# A lower bound from separate bonds, with squares for the couplings between them: two C–C σ bonds and two lone pairs of biacetyl with its C2–C4 bond stretched to 2.00 Å

Biacetyl (C₄H₆O₂, SMILES CC(=O)C(C)=O, with its heavy atoms numbered from the left), with its C2–C4 bond stretched from 1.54 to 2.00 Å. Bond lengths in Å: C1–C2 1.50. We keep 8 electrons in 6 atom-centred combinations of RHF/6-31G* orbitals, and freeze the other 38. They are 1 = sp(C1→C2), 2 = sp(C2→C1), 3 = p(O3), 4 = p(O6), 5 = sp(C2→C4), 6 = sp(C4→C2). Only the Coulomb integrals (pp|qq) and the larger exchange integrals (pq|pq) are kept, and the mean field of the others is included in h. Off-diagonal elements of h that are smaller than 20 millihartree are dropped.

H = Σ h_pq E_pq + ½ Σ (pq|rs) (E_pq E_rs − δ_qr E_ps), where E_pq = a†_p↑ a_q↑ + a†_p↓ a_q↓. It is defined by these rounded integrals, in units of 10 millihartree, with h_pq = h_qp and (pq|rs) = (qp|rs) = (rs|pq). Any others are zero.
h11 = −240, h22 = −307, h33 = −271, h44 = −248, h55 = −306, h66 = −264, h12 = −46, h13 = −4, h16 = −3, h23 = 13, h25 = −10, h26 = −3, h35 = −15, h36 = 3, h45 = −3, h46 = 14, h56 = −22
(11|11) = 79, (11|22) = 51, (11|33) = 25, (11|44) = 17, (11|55) = 35, (11|66) = 22, (22|22) = 85, (22|33) = 35, (22|44) = 19, (22|55) = 60, (22|66) = 30, (33|33) = 80, (33|44) = 14, (33|55) = 35, (33|66) = 21, (44|44) = 78, (44|55) = 22, (44|66) = 36, (55|55) = 73, (55|66) = 40, (66|66) = 73
(25|25) = 5

Proved bounds are rounded outwards, the gaps between them come from the printed numbers, and a number after “at most” is rounded up. Means, estimates and other approximate numbers below are rounded one at a time, so a list of them can miss its exact total in the last digit, and one that shows as zero may just be small. The bounds and gains that are used to compare choices come from unrounded coefficients, so a proof with rounded ones can differ from them. Choices that are combined are tuned again together, so their gains do not simply add.

The aim is to bound the lowest energy E of 8 electrons from below, while solving nothing larger than two orbitals. Write E12 for E_pq with p = 1 and q = 2, n1 = E11, T12 = E12 + E21, d1 = n1 (n1 − 1)/2 for double occupation, and |X|² = X†X.

An exchange integral K = (pq|pq) contributes −½ K n_p n_q − 2K S_p·S_q + K P_pq to H, where S_p is the spin in orbital p and P_pq = (E_pq² + E_qp²)/2 moves a pair. Between fragments, count its first term as part of the Coulomb repulsion.

## Choosing the fragments

Keep together pairs of orbitals that form bonds in the Hartree–Fock state, and give each fragment the number of electrons that it has there, rounded:
A: orbitals 1 and 2, joined by h12 = −46, with two electrons
B: orbital 3, with two electrons
C: orbital 4, with two electrons
F: orbitals 5 and 6, joined by h56 = −22, with two electrons
Solving each bond in the mean field of the rest gives occupations near m = (0.9, 1.1, 2, 2, 1, 1). The potential that these put on each orbital from the other fragments is (141, 195.5, 145, 122.2, 208.75, 166.8). Measure each fragment's excess of electrons Q, and each bond's dipole D, from them:
QA = n1 + n2 − 2, QB = n3 − 2, QC = n4 − 2, QF = n5 + n6 − 2
DA = (n1 − n2)/2 + 0.1, DF = (n5 − n6)/2

Then, with the mean field's double counting as the constant,
H = −625.95 + HA + HB + HC + HF + W − 4 T13 − 3 T16 + 13 T23 − 10 T25 − 3 T26 − 15 T35 + 3 T36 − 3 T45 + 14 T46 − 10 S2·S5 + 5 P25
HA = −99 n1 − 111.5 n2 + 79 d1 + 85 d2 + 51 n1 n2 − 46 T12
HB = −126 n3 + 80 d3
HC = −125.8 n4 + 78 d4
HF = −97.25 n5 − 97.2 n6 + 73 d5 + 73 d6 + 40 n5 n6 − 22 T56
W = 30 QA QB + 18 QA QC + 36.125 QA QF + 20.25 QA DF + 14 QB QC + 28 QB QF − 10 QB DA + 14 QB DF + 29 QC QF − 2 QC DA − 14 QC DF − 15.25 QF DA − 14.5 DA DF

## A trial state

Each bond's lowest singlet comes from a 3 × 3 matrix. With the electrons created in the order of their orbitals, up before down, the fragments' states are close to
φA = 39|20⟩ + 50|↑↓⟩ − 50|↓↑⟩ + 46|02⟩, with ⟨HA⟩ ≈ −237.64 and ⟨DA²⟩ ≈ 0.42
φB = |2⟩, with ⟨HB⟩ ≈ −172.00
φC = |2⟩, with ⟨HC⟩ ≈ −173.60
φF = 35|20⟩ + 50|↑↓⟩ − 50|↓↑⟩ + 34|02⟩, with ⟨HF⟩ ≈ −184.94 and ⟨DF²⟩ ≈ 0.32
From the unrounded means, their product Φ has an energy of about −1394.13. Mixing in a little of what the couplings do to it, in amounts that are tuned numerically with the whole of H, gives
ψ = (1 + 0.07 DA DF + 0.06 E13 − 0.03 E15 + 0.01 E16 − 0.11 E23 + 0.07 E25 + 0.02 E26 + 0.04 E51 + 0.07 E52 + 0.24 E53 + 0.06 E54 + 0.02 E61 − 0.06 E63 − 0.23 E64) Φ
and summing exactly over its determinants shows that E ≤ −1408.53.

## A first bound

Each T lies between −2 and 2, so the hops between fragments contribute at least −136. Each P_pq − 2 S_p·S_q is at least −1, as its two parts act on different occupations, so the exchange contributes at least −5. W has only cross terms, and since 2xy ≥ −x² − y², it becomes a sum of squares once enough of each Q² and D² is added. What is added is subtracted from that fragment's Hamiltonian. The amounts are tuned numerically. A Q² costs nothing so long as the fragment still prefers its own number of electrons, but a D² costs its mean value, so the tuning keeps those small.

Completing squares exactly, with the last Q eliminated, confirms that
W + 53.4 QA² + 32.4 QB² + 34.2 QC² + 33 QF² + 8.9 DA² + 13.2 DF² ≥ 0.
Subtract from each fragment's Hamiltonian all the terms that were added for it to complete squares, and also μQ, with μ = −13, which changes nothing as the Q add up to zero. Its lowest levels with each number of electrons, rounded down, are then these.

| fragment | 0 | 1 | 2 | 3 | 4 |
| --- | --- | --- | --- | --- | --- |
| A | −239.69 | −220.28 | −241.46 | −220.53 | −240.69 |
| B | −155.60 | −171.40 | −172.00 | none | none |
| C | −162.80 | −173.00 | −173.60 | none | none |
| F | −158.00 | −168.53 | −189.66 | −183.98 | −188.90 |

Adding the lowest of each gives E ≥ −625.95 − 136 − 5 − 241.46 − 172 − 173.6 − 189.66 = −1543.67.

The lower bound is at most 135.14 below the upper bound. Evaluating each nonnegative part in ψ shows where that slack lies.

| part | slack |
| --- | --- |
| the bound on the hops | 113.43 |
| the bound on the exchange | 5.02 |
| the quadratic form | 14.32 |
| fragment A, above its lowest level | 0.82 |
| fragment B, above its lowest level | 0.06 |
| fragment C, above its lowest level | 0.04 |
| fragment F, above its lowest level | 1.43 |
| rounding of the total and of the rows above | 0.02 |

## What to improve

The couplings lower the energy from Φ to ψ by only about 14.40, as they act at second order, while this bound pays for them at first order. The cure is to use squares whose large part gives zero on Φ.

For the hops, it may help to use each bond's bonding and antibonding orbitals, which are nearly full and nearly empty unless the bond is stretched. Name them after the bond, with a star for antibonding. Before normalizing, simple ones are
A = (1, 1) and A* = (1, −1) on orbitals 1 and 2, with ⟨nA*⟩ ≈ 0.02 in φA
F = (1, 1) and F* = (1, −1) on orbitals 5 and 6, with ⟨nF*⟩ ≈ 0.07 in φF
Between the normalized orbitals, the hops are
(9/√2) T(A, 3) − (17/√2) T(A*, 3) − 8 T(A, F) − 2 T(A, F*) + 5 T(A*, F) + 5 T(A*, F*) − (12/√2) T(3, F) − (18/√2) T(3, F*) + (11/√2) T(4, F) − (17/√2) T(4, F*)

With the best coefficients, better squares would gain this much (computed, not proved).

| better squares for | gain |
| --- | --- |
| the hops as they stand | 80.08 |
| the hops in terms of bonding and antibonding orbitals | 91.50 |
| the exchange | 4.00 |
| the dipoles | 8.06 |

Combined with the exchange and the dipoles, the two ways of treating the hops would gain about 94.75 and 102.43 in all, when tuned together. Treat the hops in terms of bonding and antibonding orbitals, the exchange and the dipoles.

Besides rounding, two things can make a proof fall short: its tuning leaves safety margins, and it doesn't split a coupling between two fragments if either unrounded part would be under a fifth of it.

## Squares for the hops that Pauli's principle blocks

A hop τ T between two nearly full orbitals p and q can hardly act. Summing over spin, |α a_p† − τ a_q†|²/α = τ T_pq + α (2 − n_p) + (τ²/α)(2 − n_q), in which both new terms nearly vanish on Φ. Between two nearly empty orbitals, use |α a_p + τ a_q|²/α in the same way. With α tuned, and rounding up,
(9/√2) T(A, 3) + 13.8(2 − nA) + 2.94(2 − n3) ≥ 0
−8 T(A, F) + 12.1(2 − nA) + 5.29(2 − nF) ≥ 0
5 T(A*, F*) + 6.48 nA* + 3.86 nF* ≥ 0
−(12/√2) T(3, F) + 5.91(2 − n3) + 12.2(2 − nF) ≥ 0
(11/√2) T(4, F) + 8.48(2 − n4) + 7.14(2 − nF) ≥ 0

## Squares for the charge transfer

Let [Q > 0] and [Q < 0] project on too many and too few electrons in the fragment of orbital p. Removing an electron from p either starts from Q > 0 or ends at Q < 0, so, summing over spin,
|α a_p [Q > 0] + τ a_q|²/α + |α′ a_p† [Q < 0] − τ a_q†|²/α′ = τ T_pq + α n_p [Q > 0] + (τ²/α) n_q + α′ (2 − n_p) [Q < 0] + (τ²/α′)(2 − n_q).
The terms with α and α′ act only on ionized fragments, whose levels have room to come down. A hop's coefficient can be split into a part τ for each of its ends, to use the room in both fragments. With tuned values, and rounding up,
−(7/√2) T(A*, 3) + 10.5 nA* [QA > 0] + 2.34 n3 + 12.5(2 − nA*) [QA < 0] + 1.96(2 − n3) ≥ 0
−(10/√2) T(A*, 3) + 12.6(2 − n3) [QB < 0] + 3.97(2 − nA*) ≥ 0
−2 T(A, F*) + 2.01 nA [QA > 0] + 2 nF* + 11(2 − nA) [QA < 0] + 0.37(2 − nF*) ≥ 0
1.5 T(A*, F) + 3.4 nA* [QA > 0] + 0.67 nF + 2.6(2 − nA*) [QA < 0] + 0.87(2 − nF) ≥ 0
3.5 T(A*, F) + 2.33 nF [QF > 0] + 5.28 nA* + 18(2 − nF) [QF < 0] + 0.69(2 − nA*) ≥ 0
−(18/√2) T(3, F*) + 20.8(2 − n3) [QB < 0] + 7.79(2 − nF*) ≥ 0
−(17/√2) T(4, F*) + 30.9(2 − n4) [QC < 0] + 4.68(2 − nF*) ≥ 0

## Squares for the exchange

The spin S_p of one orbital in a bond turns the bond's singlet into its triplet. So does the anti-Hermitian spin current S_pq − S_qp, where S_pq = ½ a_p† σ a_q with σ the Pauli matrices. A combination Y of the two annihilates the singlet if, apart from its sign, the current's coefficient is the covalent amplitude divided by the sum of the ionic ones. Rounding that gives
Y2 = S2 + 0.59(S12 − S21)

For a spin S_r in another fragment, summing over components, |α Y_p + ½ τ S_r|²/α = τ S_p·S_r + α |Y_p|² + (τ²/4α) S_r², and α can grow until an excited level of p's fragment comes down to its ground state. With tuned values, and rounding up,
−10 S2·S5 + 9.61|Y2|² + 2.61 S5² ≥ 0

Removing a pair from orbital p, with b_p = a_p↓ a_p↑, either starts from Q > 0 in its fragment or ends at Q < −1. With brackets for the projectors on these, and e_p = 1 − n_p + d_p for an empty orbital, the squares |α b_p [Q > 0] + τ b_q|²/α + |α′ b_p† [Q < −1] + τ b_q†|²/α′ give, after rounding up,
5 P25 + 7.93 d2 [QA > 0] + 3.16 d5 + 55 e2 [QA < −1] + 0.46 e5 ≥ 0

## Squares for the dispersion

Give half of each product of two dipoles to each of its bonds. The terms of W with a dipole are then Σ D V, where the fields are
VA = −10 QB − 2 QC − 15.25 QF − 7.25 DF
VF = 20.25 QA + 14 QB − 14 QC − 7.25 DA
D doesn't vanish on a bond's state φ, but the anti-Hermitian current E_pq − E_qp excites φ in nearly the same way. So R = D + y (E_pq − E_qp) nearly annihilates it, when y minimizes the length of Rφ:
RA = DA − 0.42(E12 − E21), with ⟨|RA|²⟩ ≈ 0.001 in φA
RF = DF − 0.34(E56 − E65), with ⟨|RF|²⟩ ≈ 0.000 in φF
The current drops out of the cross term of the square w |R + V/2w|² = w |R|² + D V + V²/4w, because it commutes with V. That replaces D V by −V²/4w, a polarization energy, and subtracts w |R|² from the bond's Hamiltonian. So w can grow until that brings one of the bond's other levels down to φ. Tuning all the coefficients together gives w = 39.7 for A and w = 27.4 for F. What is left of W is its terms with two Q, which we call W′.

## The improved bound

Completing squares exactly, with the last Q eliminated, confirms that
W′ − VA²/158.8 − VF²/109.6 + 22.6 QA² + 10.3 QB² + 14.7 QC² + 20.8 QF² + 2 DA² + 1.7 DF² ≥ 0.
Subtract from each fragment's Hamiltonian all the terms that were added for it to complete squares, and also μQ, with μ = 6.6, which changes nothing as the Q add up to zero. Its lowest levels with each number of electrons, rounded down, are then these.

| fragment | 0 | 1 | 2 | 3 | 4 |
| --- | --- | --- | --- | --- | --- |
| A | −245.94 | −248.13 | −248.89 | −248.35 | −220.29 |
| B | −116.42 | −176.25 | −176.68 | none | none |
| C | −124.36 | −173.28 | −173.60 | none | none |
| F | −183.14 | −216.15 | −216.87 | −216.50 | −200.18 |

Adding the lowest of each gives E ≥ −625.95 − 248.89 − 176.68 − 173.6 − 216.87 = −1441.99.

The lower bound is at most 33.46 below the upper bound. Evaluating each nonnegative part in ψ shows where that slack lies.

| part | slack |
| --- | --- |
| the squares for T(A, 3) | 0.43 |
| the squares for T(A*, 3) | 9.29 |
| the squares for T(A, F) | 0.56 |
| the squares for T(A, F*) | 0.92 |
| the squares for T(A*, F) | 2.94 |
| the squares for T(A*, F*) | 1.41 |
| the squares for T(3, F) | 1.07 |
| the squares for T(3, F*) | 7.37 |
| the squares for T(4, F) | 0.90 |
| the squares for T(4, F*) | 2.62 |
| the squares for S2·S5 | 1.32 |
| the squares for P25 | 0.89 |
| the square with RA | 0.16 |
| the square with RF | 0.30 |
| the quadratic form | 1.45 |
| fragment A, above its lowest level | 0.54 |
| fragment B, above its lowest level | 0.04 |
| fragment C, above its lowest level | 0.02 |
| fragment F, above its lowest level | 1.21 |
| rounding of the total and of the rows above | 0.02 |

## Result

So −1441.99 ≤ E ≤ −1408.53 is proved for this Hamiltonian. The window is 33.46 wide (about 335 millihartree). Diagonalizing in floating point gives E ≈ −1410.50, which isn't part of the proof.

# The same method for two C–C σ bonds and two lone pairs of biacetyl with its C2–C4 bond stretched to 2.70 Å

Biacetyl (C₄H₆O₂, SMILES CC(=O)C(C)=O, with its heavy atoms numbered from the left), with its C2–C4 bond stretched from 1.54 to 2.70 Å. Bond lengths in Å: C1–C2 1.49. We keep 8 electrons in 6 atom-centred combinations of RHF/6-31G* orbitals, and freeze the other 38. They are 1 = sp(C1→C2), 2 = sp(C2→C1), 3 = p(O3), 4 = p(O6), 5 = sp(C2→C4), 6 = sp(C4→C2). Only the Coulomb integrals (pp|qq) and the larger exchange integrals (pq|pq) are kept, and the mean field of the others is included in h. Off-diagonal elements of h that are smaller than 20 millihartree are dropped.

H = Σ h_pq E_pq + ½ Σ (pq|rs) (E_pq E_rs − δ_qr E_ps), where E_pq = a†_p↑ a_q↑ + a†_p↓ a_q↓. It is defined by these rounded integrals, in units of 10 millihartree, with h_pq = h_qp and (pq|rs) = (qp|rs) = (rs|pq). Any others are zero.
h11 = −229, h22 = −292, h33 = −260, h44 = −231, h55 = −277, h66 = −229, h12 = −46, h13 = −4, h15 = 4, h23 = 12, h25 = −11, h35 = −15, h36 = 2, h45 = −3, h46 = 14, h56 = −10
(11|11) = 78, (11|22) = 51, (11|33) = 25, (11|44) = 14, (11|55) = 34, (11|66) = 18, (22|22) = 84, (22|33) = 35, (22|44) = 15, (22|55) = 56, (22|66) = 23, (33|33) = 80, (33|44) = 12, (33|55) = 35, (33|66) = 18, (44|44) = 79, (44|55) = 18, (44|66) = 35, (55|55) = 64, (55|66) = 29, (66|66) = 63
(25|25) = 5

The aim is to bound the lowest energy E of 8 electrons from below, while solving nothing larger than two orbitals.

## Choosing the fragments

Keep together pairs of orbitals that form bonds in the Hartree–Fock state, and give each fragment the number of electrons that it has there, rounded:
A: orbitals 1 and 2, joined by h12 = −46, with two electrons
B: orbital 3, with two electrons
C: orbital 4, with two electrons
F: orbitals 5 and 6, joined by h56 = −10, with two electrons
Solving each bond in the mean field of the rest gives occupations near m = (0.9, 1.1, 2, 2, 1, 1). The potential that these put on each orbital from the other fragments is (130, 176.5, 138, 106.1, 195.45, 147.5). Measure each fragment's excess of electrons Q, and each bond's dipole D, from them:
QA = n1 + n2 − 2, QB = n3 − 2, QC = n4 − 2, QF = n5 + n6 − 2
DA = (n1 − n2)/2 + 0.1, DF = (n5 − n6)/2

Then, with the mean field's double counting as the constant,
H = −571.15 + HA + HB + HC + HF + W − 4 T13 + 4 T15 + 12 T23 − 11 T25 − 15 T35 + 2 T36 − 3 T45 + 14 T46 − 10 S2·S5 + 5 P25
HA = −99 n1 − 115.5 n2 + 78 d1 + 84 d2 + 51 n1 n2 − 46 T12
HB = −122 n3 + 80 d3
HC = −124.9 n4 + 79 d4
HF = −81.55 n5 − 81.5 n6 + 64 d5 + 63 d6 + 29 n5 n6 − 10 T56
W = 30 QA QB + 14.5 QA QC + 32.125 QA QF + 23.25 QA DF + 12 QB QC + 26.5 QB QF − 10 QB DA + 17 QB DF + 26.5 QC QF − QC DA − 17 QC DF − 12.25 QF DA − 14.5 DA DF

## A trial state

Each bond's lowest singlet comes from a 3 × 3 matrix. With the electrons created in the order of their orbitals, up before down, the fragments' states are close to
φA = 38|20⟩ + 50|↑↓⟩ − 50|↓↑⟩ + 48|02⟩, with ⟨HA⟩ ≈ −242.42 and ⟨DA²⟩ ≈ 0.42
φB = |2⟩, with ⟨HB⟩ ≈ −164.00
φC = |2⟩, with ⟨HC⟩ ≈ −170.80
φF = 23|20⟩ + 50|↑↓⟩ − 50|↓↑⟩ + 23|02⟩, with ⟨HF⟩ ≈ −143.21 and ⟨DF²⟩ ≈ 0.17
From the unrounded means, their product Φ has an energy of about −1291.58. Mixing in a little of what the couplings do to it, in amounts that are tuned numerically with the whole of H, gives
ψ = (1 + 0.08 DA DF + 0.06 E13 − 0.07 E15 − 0.1 E23 + 0.11 E25 + 0.04 E51 + 0.09 E52 + 0.34 E53 + 0.05 E54 − 0.01 E62 − 0.05 E63 − 0.32 E64) Φ
and summing exactly over its determinants shows that E ≤ −1308.78.

## A first bound

Each T lies between −2 and 2, so the hops between fragments contribute at least −130. Each P_pq − 2 S_p·S_q is at least −1, as its two parts act on different occupations, so the exchange contributes at least −5.

Completing squares exactly, with the last Q eliminated, confirms that
W + 53.2 QA² + 25.9 QB² + 29.8 QC² + 23.5 QF² + 7.6 DA² + 16.7 DF² ≥ 0.
Subtract from each fragment's Hamiltonian all the terms that were added for it to complete squares, and also μQ, with μ = −16, which changes nothing as the Q add up to zero. Its lowest levels with each number of electrons, rounded down, are then these.

| fragment | 0 | 1 | 2 | 3 | 4 |
| --- | --- | --- | --- | --- | --- |
| A | −244.88 | −225.04 | −245.67 | −224.15 | −243.88 |
| B | −135.60 | −163.90 | −164.00 | none | none |
| C | −151.20 | −170.70 | −170.80 | none | none |
| F | −126.00 | −135.21 | −147.05 | −144.77 | −145.10 |

Adding the lowest of each gives E ≥ −571.15 − 130 − 5 − 245.67 − 164 − 170.8 − 147.05 = −1433.67.

The lower bound is at most 124.89 below the upper bound.

| part | slack |
| --- | --- |
| the bound on the hops | 105.14 |
| the bound on the exchange | 5.05 |
| the quadratic form | 12.06 |
| fragment A, above its lowest level | 0.92 |
| fragment B, above its lowest level | 0.01 |
| fragment C, above its lowest level | 0.01 |
| fragment F, above its lowest level | 1.69 |
| rounding of the total and of the rows above | 0.01 |

## What to improve

The couplings lower the energy from Φ to ψ by only about 17.20, as they act at second order, while this bound pays for them at first order.

For the hops, it may help to use each bond's bonding and antibonding orbitals, which are nearly full and nearly empty unless the bond is stretched. Before normalizing, simple ones are
A = (1, 1) and A* = (1, −1) on orbitals 1 and 2, with ⟨nA*⟩ ≈ 0.02 in φA
F = (1, 1) and F* = (1, −1) on orbitals 5 and 6, with ⟨nF*⟩ ≈ 0.24 in φF
Between the normalized orbitals, the hops are
(8/√2) T(A, 3) − (16/√2) T(A*, 3) − 3.5 T(A, F) − 3.5 T(A, F*) + 7.5 T(A*, F) + 7.5 T(A*, F*) − (13/√2) T(3, F) − (17/√2) T(3, F*) + (11/√2) T(4, F) − (17/√2) T(4, F*)

With the best coefficients, better squares would gain this much (computed, not proved).

| better squares for | gain |
| --- | --- |
| the hops as they stand | 69.09 |
| the hops in terms of bonding and antibonding orbitals | 65.54 |
| the exchange | 4.14 |
| the dipoles | 6.68 |

Combined with the exchange and the dipoles, the two ways of treating the hops would gain about 80.75 and 71.44 in all, when tuned together. Treat the hops as they stand, the exchange and the dipoles.

## Squares for the charge transfer

With tuned values, and rounding up,
−4 T13 + 3.84(2 − n3) [QB < 0] + 4.17(2 − n1) ≥ 0
4 T15 + 6.64 n1 [QA > 0] + 2.41 n5 + 10.5(2 − n1) [QA < 0] + 1.53(2 − n5) ≥ 0
12 T23 + 12.1(2 − n3) [QB < 0] + 11.91(2 − n2) ≥ 0
−11 T25 + 18 n2 [QA > 0] + 6.73 n5 + 27.6(2 − n2) [QA < 0] + 4.39(2 − n5) ≥ 0
−15 T35 + 13.98(2 − n3) [QB < 0] + 16.1(2 − n5) ≥ 0
2 T36 + 1.34(2 − n3) [QB < 0] + 3(2 − n6) ≥ 0
−3 T45 + 7.4(2 − n4) [QC < 0] + 1.22(2 − n5) ≥ 0
14 T46 + 24.3(2 − n4) [QC < 0] + 8.07(2 − n6) ≥ 0

## Squares for the exchange

The spin S_p of one orbital in a bond turns the bond's singlet into its triplet. So does the anti-Hermitian spin current S_pq − S_qp, where S_pq = ½ a_p† σ a_q with σ the Pauli matrices. A combination Y of the two annihilates the singlet if, apart from its sign, the current's coefficient is the covalent amplitude divided by the sum of the ionic ones. Rounding that gives
Y2 = S2 + 0.58(S12 − S21)

With tuned values, and rounding up,
−10 S2·S5 + 13.8|Y2|² + 1.82 S5² ≥ 0

Removing a pair from orbital p, with b_p = a_p↓ a_p↑, either starts from Q > 0 in its fragment or ends at Q < −1. With brackets for the projectors on these, and e_p = 1 − n_p + d_p for an empty orbital, the squares |α b_p [Q > 0] + τ b_q|²/α + |α′ b_p† [Q < −1] + τ b_q†|²/α′ give
5 P25 + 6.72 d2 [QA > 0] + 3.73 d5 + 66 e2 [QA < −1] + 0.38 e5 ≥ 0

## Squares for the dispersion

The terms of W with a dipole are then Σ D V, where the fields are
VA = −10 QB − QC − 12.25 QF − 7.25 DF
VF = 23.25 QA + 17 QB − 17 QC − 7.25 DA
D doesn't vanish on a bond's state φ, but the anti-Hermitian current E_pq − E_qp excites φ in nearly the same way. So R = D + y (E_pq − E_qp) nearly annihilates it, when y minimizes the length of Rφ:
RA = DA − 0.43(E12 − E21), with ⟨|RA|²⟩ ≈ 0.000 in φA
RF = DF − 0.23(E56 − E65), with ⟨|RF|²⟩ ≈ 0.000 in φF
Tuning all the coefficients together gives w = 42.4 for A and w = 32.6 for F.

## The improved bound

Completing squares exactly, with the last Q eliminated, confirms that
W′ − VA²/169.6 − VF²/130.4 + 20.9 QA² + 11.2 QB² + 14.6 QC² + 18.3 QF² + 2 DA² + 1.2 DF² ≥ 0.
Subtract from each fragment's Hamiltonian all the terms that were added for it to complete squares, and also μQ, with μ = 1, which changes nothing as the Q add up to zero. Its lowest levels with each number of electrons, rounded down, are then these.

| fragment | 0 | 1 | 2 | 3 | 4 |
| --- | --- | --- | --- | --- | --- |
| A | −256.41 | −258.50 | −259.21 | −258.84 | −205.05 |
| B | −105.32 | −163.46 | −164.00 | none | none |
| C | −119.80 | −170.20 | −170.80 | none | none |
| F | −140.20 | −168.61 | −188.66 | −188.60 | −180.31 |

Adding the lowest of each gives E ≥ −571.15 − 259.21 − 164 − 170.8 − 188.66 = −1353.82.

The lower bound is at most 45.04 below the upper bound.

| part | slack |
| --- | --- |
| the squares for T13 | 4.17 |
| the squares for T15 | 4.47 |
| the squares for T23 | 8.95 |
| the squares for T25 | 10.37 |
| the squares for T35 | 7.35 |
| the squares for T36 | 1.97 |
| the squares for T45 | 0.49 |
| the squares for T46 | 2.07 |
| the squares for S2·S5 | 1.11 |
| the squares for P25 | 0.86 |
| the square with RA | 0.13 |
| the square with RF | 0.41 |
| the quadratic form | 1.32 |
| fragment A, above its lowest level | 0.64 |
| fragment B, above its lowest level | 0.07 |
| fragment C, above its lowest level | 0.06 |
| fragment F, above its lowest level | 0.60 |

## Result

So −1353.82 ≤ E ≤ −1308.78 is proved for this Hamiltonian. The window is 45.04 wide (about 450 millihartree). Diagonalizing in floating point gives E ≈ −1312.61, which isn't part of the proof.